A bulk donor with spin–orbit coupling along one axis, in a Zeeman field

In effective atomic units, H = ½p² + 0.4σ_yp_z − ½σ_z − 1/r, with Pauli matrices σ. Enclose E, the lowest level with L_z = m = 1 and odd parity under z → −z combined with σ_z, in the 3D continuum.

Bounds are rounded outwards (lower ones down, upper ones up). Gaps and percentages come from the printed numbers.

Without the attraction, H₀ has the lowest band ½p² − √((0.4p_z)² + 0.5²). At its minimum the spin lies along the field, and the energy is E₀ = −0.5.

Absorbing the coupling into a matrix gauge field costs at most 0.16/2, so the diamagnetic inequality at m = 1 gives E ≥ −0.125 − 0.08 − 0.5 = −0.705. Giving 0.36p² to the attraction puts its lowest level in this sector, n = 2, at −0.125/0.72. Then the band of H₀ − 0.36p² starts at −0.4²/0.56 − 0.28·0.5²/0.32 = −113/224. Together, E ≥ −0.67808. From above, the trial function r e^(−λr) with nℓ, spin = 2p, ↓ has ⟨H⟩ = 0.5λ² − 0.5λ + 0.5, and λ = 0.5 gives E ≤ 0.375.

To prove E ≥ ε, show that H − ε has no negative eigenvalue. For a share t of the kinetic energy, write H − ε = [t(p² + λ²)/2 − 1/r] + W. The bracket is diagonal in the Sturmians, which are Coulomb functions with the common exponent λ and ⟨1/r⟩ = 1. Its entries are tλn − 1, with n = radial nodes + ℓ + 1, so only the first few are negative. If W ≥ 0, then W ≥ WP(PWP)⁻¹PW for any projector P (Aronszajn), and with P on a few Sturmians that leaves a finite matrix. For one function φ, with w = ⟨s, Wφ⟩ on each Sturmian s, the determinant changes sign, so that one negative eigenvalue is lifted, if ⟨φ, Wφ⟩ + Σw²/(tλn − 1) < 0. Sturmians left out of a table have w = 0.

Take t = 0.72, λ = 0.5 and ε = −0.595. Then the band of H₀ − 0.36p² starts at −0.4²/0.56 − 0.28·0.5²/0.32 = −113/224. That is at least ε + tλ²/2 = −0.505, so W ≥ 0. For the single Sturmian φ with nℓ, spin = 2p, ↓,
  Wφ = [0.28/r + 0.47 + 0.4σ_yp_z − ½σ_z]φ.
The table has each operator's element between s and φ at λ = 1. By scaling, w is their sum with the weights 0.47/0.5 = 0.94, 0.4 and −0.5/0.5 = −1, plus 0.28 for s = φ.
s (nℓ, spin) | overlap | σ_yp_z | σ_z | w | tλn − 1 | w²/(tλn − 1)
2p, ↓ | 2 | 0 | −2 | 4.160 | −0.28 | −61.81
3p, ↓ | −1 | 0 | 1 | −1.940 | 0.08 | 47.05
3d, ↑ | 0 | 1 | 0 | 0.4000 | 0.08 | 2.000
The last column and ⟨φ, Wφ⟩ = 4.160 add up to −8.6 < 0. That lifts the bracket's only negative entry, so E ≥ −0.595.

Now P takes all Sturmians with n ≤ N. The upper bound is Rayleigh–Ritz's in the same shells, with its own λ, and both are checked in interval arithmetic.
N | functions | λ | t | lower | upper | gap/binding | seconds, given λ
2 | 1 | 0.5 | 0.72 | −0.595 | 0.38 | 15 | 0.008
3 | 3 | 0.45 | 0.73 | −0.582 | −0.5596 | 0.35 | 0.009
4 | 6 | 0.45 | 0.647 | −0.56561 | −0.56424 | 0.021 | 0.01
6 | 15 | 0.5 | 0.51 | −0.564932 | −0.564906 | 4.0e-4 | 0.009
8 | 28 | 0.5 | 0.51 | −0.56491779 | −0.56491718 | 9.4e-6 | 0.01
11 | 55 | 0.6 | 0.36 | −0.5649173367 | −0.5649173341 | 4.0e-8 | 0.01
The binding energy obeys 0.0649173341 ≤ E₀ − E ≤ 0.0649173367, and relative gaps use its lower end. The earlier lower bounds fall short of the best upper one by 216% (diamagnetic inequality), 174% (shared kinetic energy) and 46% (one-function projection).

Perturbation theory from −1/8 adds 0.5 at first order, and −0.08 (ℓ = 2) at second order. Its total, 0.295, is above the best upper bound by 1320% of the binding energy.

Keeping only the lowest angular momenta, at N = 6 and the same λ, with t searched afresh:
max ℓ | its weight in ψ at N = 11 (uncertified) | lower | upper
1 | 0.0053 | −0.584 | 0.38
2 | 0.9794 | −0.582 | −0.5596
3 | 0.0059 | −0.56563 | −0.56434
4 | 0.0092 | −0.56530 | −0.564849

The best Ritz function's moments (uncertified), with the first trial's in brackets, are ⟨1/r⟩ ≈ 0.130 (0.250), ⟨r⟩ ≈ 9.01 (5.00), ⟨σ_yp_z⟩ ≈ −0.0568 (0) and ⟨σ_z⟩ ≈ 0.977 (−1.00).

Other levels, bounded the same way:
sector | level | lower | upper | level − E ≥ | ≤
m = 0, even parity | 1 | −1.030367 | −1.030366 | −0.465450 | −0.465448
m = 0, odd parity | 1 | −0.662707 | −0.662705 | −0.097790 | −0.097787
m = 1, even parity | 1 | −0.632905 | −0.632904 | −0.067988 | −0.067986

Varying the Zeeman field:
Zeeman field | E₀ | binding at least | at most
0 | −0.08 | 0.124999 | 0.125001
0.25 | −0.25 | 0.078010 | 0.078013
0.5 | −0.5 | 0.064917 | 0.064918
1 | −1 | 0.059775 | 0.059776
2 | −2 | 0.057559 | 0.057560